A moment hierarchy for spins 3/2 on a ring of 20

All 20 sites have spin s = 3/2. H = Σ J Sᵢ·Sⱼ over 20 bonds:
J = 1 on the path 1–2–…–20, 1–20
It has 1.1×10¹² states and 40 site symmetries. Enclose its ground-state energy E₀.

Bounds are rounded outwards (lower ones down, upper ones up). Gaps and percentages come from the printed bounds.

Luttinger–Tisza. The matrix J has det(x − J) = x²(x + 2)(x − 2)(x² + x − 1)²(x² − x − 1)²(x⁴ − 5x² + 5)². Its lowest eigenvalue is −2, so J + μ ⪰ 0 for μ = 2. Then H + ½Σ μSᵢ² is a sum of squares, and E₀ ≥ −½Σ μ s(s+1) = −½(20×2×3.75) ≥ −75.000. With s² instead, unentangled states have ⟨H⟩ ≥ −45.000.

Or split H into solvable pieces and their symmetry images, and add up the minima. S(A) sums the spins on the sites A:
  0.5 S₁·S(2,20) ≥ −0.5×(3/2)×(3 + 1) = −3 [20 images]
Pairs in several pieces get their full J: 2×0.5 = 1 on 1–2 (and pairs equivalent by symmetry). So E₀ ≥ −20×3 = −60. Luttinger–Tisza's optimum would make 0.5 S₁·S(2,20) ≈ −3.75, below its minimum.

Matrix-product states of spin 0 keeping 10, 30, 100 and 300 multiplets (16 s) certify E₀ ≤ −56.543, −56.670, −56.674 and −56.673. From below, minimize ⟨H⟩ over moments that obey ⟨O†O⟩ ≥ 0 for O in a growing span of operators, and two commutator conditions that any ground state meets. Quadratics are Sᵢ·Sⱼ, Sᵢ×Sⱼ and the symmetric traceless tensors SᵢᵃSⱼᵇ (also with i = j). Gaps are relative to the best trial energy, −56.674:
  the identity and the 20 spins, which is Luttinger–Tisza with the best μ (10 moments, <0.1 s): E₀ ≥ −75.000, gap 32%
  + quadratics on the 20 bonds (57 moments, 0.1 s): E₀ ≥ −57.849, gap 2.1%
  + quadratics on 40 pairs within distance 2 (116 moments, 0.2 s): E₀ ≥ −57.635, gap 1.7%
  + quadratics on all 190 pairs (540 moments, 2 s): E₀ ≥ −57.174, gap 0.88%
  + ⟨[H, Sᵢ·Sⱼ×Sₖ]⟩ = 0 (540 moments, 2 s): E₀ ≥ −57.142, gap 0.83%
  + ⟨[O†, [H, O]]⟩ ≥ 0 (540 moments, 5 s): E₀ ≥ −57.039, gap 0.64%
  + Sᵢ(Sⱼ·Sₖ) and Sᵢ·Sⱼ×Sₖ on connected sites (713 moments, 4 s): E₀ ≥ −56.823, gap 0.26%
So −2.8412 ≤ E₀/20 ≤ −2.8337. Entanglement gains at least −45 + 56.674 = 11.674, and the enclosure's width, 0.149, is 1.3% of that.

The quadratics gain 17.826 in reaching −57.174. That bound falls to −58.085 (5% of the gain lost) without Sᵢ·Sⱼ, falls to −66.320 (51% of the gain lost) without Sᵢ×Sⱼ and falls to −57.178 (under 1% of the gain lost) without the tensors.

Uncertified mean ⟨Sᵢ·Sⱼ⟩ in the last relaxation (trial state in brackets):
  distance 1: −2.84 (−2.83) on 20 pairs like 1–2
  distance 2: 1.87 (1.89) on 20 pairs like 1–3
  distance 3: −1.60 (−1.64) on 20 pairs like 1–4
  distance 4: 1.35 (1.40) on 20 pairs like 1–5
  distance 5: −1.22 (−1.28) on 20 pairs like 1–6
  distance 6: 1.10 (1.17) on 20 pairs like 1–7
  distance 7: −1.04 (−1.12) on 20 pairs like 1–8
  distance 8: 0.99 (1.07) on 20 pairs like 1–9
  distance 9: −0.97 (−1.05) on 20 pairs like 1–10
  distance 10: 0.95 (1.03) on 10 pairs like 1–11
The pieces' gap of 5.9% arises as the trial state's unrounded correlations give 0.5 S₁·S(2,20) ≈ −2.83 against −3.

With ⟨H⟩ at most the trial energy, quadratics and commutators certify that in any ground state ⟨Sᵢ·Sⱼ⟩, averaged over the 20 pairs like 1–3, is in [1.74, 1.96], out of [−3.75, 2.25]. Likewise S(S+1) ≤ 3.6, so the total spin is at most 1. As no loop is frustrated, Lieb–Mattis does better, and gives exactly 0.